A Delsarte–Yudin test of 7 mutually unbiased real bases in dimension 16 as a ground state of −r on ℝP¹⁵

N = 112 undirected axes in ℝ¹⁶ act as classical particles. Two at an angle θ have the distance r = sin θ. The energy E sums −r over all 6216 pairs, and E₀ is its minimum. The candidate is 7 of the 9 mutually unbiased bases that are known to exist here.

Bounds are rounded outwards (lower ones down, upper ones up). Unlike other decimals, differences from a bound (also as percentages) use its printed value.

A vector is orthogonal to the 15 others of its basis, and has squared overlap 1/16 with the 96 in other bases.

With t = cos²θ, a pair has f(t) = −(1 − t)^(1/2). The zonal polynomials of ℝP¹⁵ are P₁ = (16t − 1)/15, P₂ = (120t² − 36t + 1)/85, P₃ = (704t³ − 440t² + 60t − 1)/323, … Decimals are calculated from unrounded values, and then rounded.
t | partners n | f | P₁ | P₂ | P₃
0 | 15 | −1 | −1/15 | 1/85 | −1/323
1/16 | 96 | −0.96824584 | 0 | −5/544 | 77/20672
So E/N = ½ Σ n f = −53.9758. The candidate's structure factors S_k = 1 + Σ n P_k are S₁ = 0, S₂ = 5/17, S₃ = 847/646, so it's a 1-design. Any configuration's S_k are sums of squares, and for h = Σ c_k P_k,
2E/N = 112c₀ − h(1) + Σ n (f − h) + Σ_(k≥1) c_k S_k.
A bound needs h ≤ f and c₁, c₂, … ≥ 0.

Interpolating f at its own 0, 1/16, 1/16 gives Newton coefficients −1, 0.50806662, 0.13329863, and h = −0.96737801 + 0.50599222 P₁ + 0.094419862 P₂. It proves E₀/N ≥ −53.98969, and misses the candidate by (c₂S₂)/2 ≈ 0.0139.

With S₁ = 0 the 111 partners have the mean t = 2/37, so Jensen's inequality suggests a tangent there. At t = 2/37, f = −0.97259753 and f′ = 0.51408726, so the tangent is h = −0.96825557 + 0.48195681 P₁. The slack f − h = (t − 2/37)² f⁽²⁾(ξ)/2 is nonnegative, like every derivative of f. Hence E₀/N ≥ (112c₀ − h(1))/2 ≈ (112 × (−0.96825557) − (−0.48629876))/2, and
−53.97917 ≤ E₀/N ≤ −53.97580.

These bounds differ by 0.00337, which is 1.1% of the 0.294 saved over random positions. Of the slack, 86.1% comes from t = 0 and 13.9% from t = 1/16. The best of 19 numerical descents stops 0.0034 per particle above the candidate, so its optimality is left open here.